15 free fermions in a polyomino of 14 squares

· · · A · ·
· · B C D ·
E F G H I J
K L M N · ·

A to N are unit squares. Spinless fermions fill the lowest 15 levels λₙ of the continuum −∇² in their union, which has hard walls. Bound each level and the total energy. Which particle numbers close a shell?

Bounds, including those on the gaps between levels, are rounded outwards (lower ones down, upper ones up). Gaps and percentages come from the printed bounds.

With area 14, the Li–Yau bound on the sum is 2π×15²/14 ≥ 100.9. Cutting the region into rectangles, and freeing each side that isn't entirely wall, lowers every level. A rectangle's levels are π² times the sum of (half-waves/length)² along x and y:

piece | size | hard on | levels/π²
A | 1×1 | left, right, top | 1 + (1/2)² = 5/4; too high: 1 + (3/2)² = 13/4
BCGHMN | 2×3 | bottom | 0 + (1/6)² = 1/36; 0 + (1/2)² = 1/4; (1/2)² + (1/6)² = 5/18; (1/2)² + (1/2)² = 1/2; 0 + (5/6)² = 25/36; (1/2)² + (5/6)² = 17/18; 1 + (1/6)² = 37/36; 1 + (1/2)² = 5/4; too high: 0 + (7/6)² = 49/36
DI | 1×2 | bottom, top | 0 + (1/2)² = 1/4; 0 + 1 = 1; 1 + (1/2)² = 5/4; too high: 1 + 1 = 2
EFKL | 2×2 | left, bottom, top | (1/4)² + (1/2)² = 5/16; (3/4)² + (1/2)² = 13/16; (1/4)² + 1 = 17/16; too high: (3/4)² + 1 = 25/16
J | 1×1 | right, bottom, top | (1/2)² + 1 = 5/4; too high: (3/2)² + 1 = 13/4

Hard partitions raise every level:

piece | size | levels/π²
A | 1×1 | 1 + 1 = 2; too high: 1 + 2² = 5
BCD | 3×1 | (1/3)² + 1 = 10/9; (2/3)² + 1 = 13/9; 1 + 1 = 2; too high: (4/3)² + 1 = 25/9
EFGHKLMN | 4×2 | (1/4)² + (1/2)² = 5/16; (1/2)² + (1/2)² = 1/2; (3/4)² + (1/2)² = 13/16; (1/4)² + 1 = 17/16; (1/2)² + 1 = 5/4; 1 + (1/2)² = 5/4; (3/4)² + 1 = 25/16; (5/4)² + (1/2)² = 29/16; 1 + 1 = 2; too high: (1/4)² + (3/2)² = 37/16
IJ | 2×1 | (1/2)² + 1 = 5/4; 1 + 1 = 2; too high: (3/2)² + 1 = 13/4

Crouzeix–Raviart levels μₙ on triangles of diameter at most h give 1/λₙ ≤ 1/μₙ + (0.1893h)² (Liu). This proves λ₁₈ ≥ 21.7, which lets the Lehmann–Goerisch method turn 17 piecewise polynomial Ritz functions into lower bounds. Level by level, there are four lower bounds and two upper ones:

n | ≥ cut | ≥ enclosing 6×4 box | ≥ Liu | ≥ Lehmann | ≤ Ritz | ≤ partitioned
1 | 0.27 | 0.89 | 2.13 | 2.15516 | 2.15518 | 3.09
2 | 2.46 | 1.71 | 3.53 | 3.56004 | 3.56006 | 4.94
3 | 2.46 | 2.74 | 5.09 | 5.13413 | 5.13415 | 8.02
4 | 2.74 | 3.08 | 6.50 | 6.59347 | 6.59350 | 10.49
5 | 3.08 | 3.56 | 7.68 | 7.76335 | 7.76337 | 10.97
6 | 4.93 | 4.93 | 8.98 | 9.11323 | 9.11329 | 12.34
7 | 6.85 | 5.00 | 10.74 | 10.87982 | 10.87988 | 12.34
8 | 8.01 | 5.82 | 11.10 | 11.21744 | 11.21750 | 12.34
9 | 9.32 | 6.64 | 12.09 | 12.26350 | 12.26356 | 14.26
10 | 9.86 | 6.85 | 13.44 | 13.63070 | 13.63080 | 15.43
11 | 10.14 | 7.47 | 13.50 | 13.68544 | 13.68551 | 17.89
12 | 10.48 | 8.01 | 14.92 | 15.18412 | 15.18427 | 19.74
13 | 12.33 | 9.32 | 16.00 | 16.25568 | 16.25584 | 19.74
14 | 12.33 | 9.93 | 17.61 | 17.91021 | 17.91071 | 19.74
15 | 12.33 | 10.14 | 18.83 | 19.17060 | 19.17192 | 19.74

Below, bracketing sums the cut and partitioned columns, and the finer Liu row and the last row sum theirs. The other rows are separate runs. Rows with a polynomial degree use Lehmann–Goerisch and Ritz, on meshes that are plain or graded towards the re-entrant corners. Liu's totals are compared with the last upper bound.

method | size | total ≥ | total ≤ | gap/upper | time
bracketing | 5 and 4 pieces | 107 | 202 | 47% | –
Liu, h = 0.50 | 316 edges | 136.2 | – | 17% | 40 ms
Liu, h = 0.13 | 5296 edges | 162.1 | – | 1.5% | 0.7 s
degree 2 | 93 functions | no bound, as Ritz value 17 is 23.44 | 175.0 | – | 7 ms
degree 3 | 223 functions | 161.0 | 165.5 | 2.7% | 20 ms
degree 3, graded | 733 functions | 163.4 | 164.9 | 0.91% | 50 ms
degree 5, graded | 3551 functions | 164.5168 | 164.5196 | 0.0017% | 0.2 s

With λ₁₆ ≥ 19.73916, the lower bounds' mean spacing is 1.17. The widest proved gaps follow six particles (at least 1.76, or 1.5 spacings), 13 particles (at least 1.65, or 1.4 spacings) and two particles (at least 1.57, or 1.3 spacings). Even the narrowest, after ten particles, is at least 0.054, so all 15 levels are simple.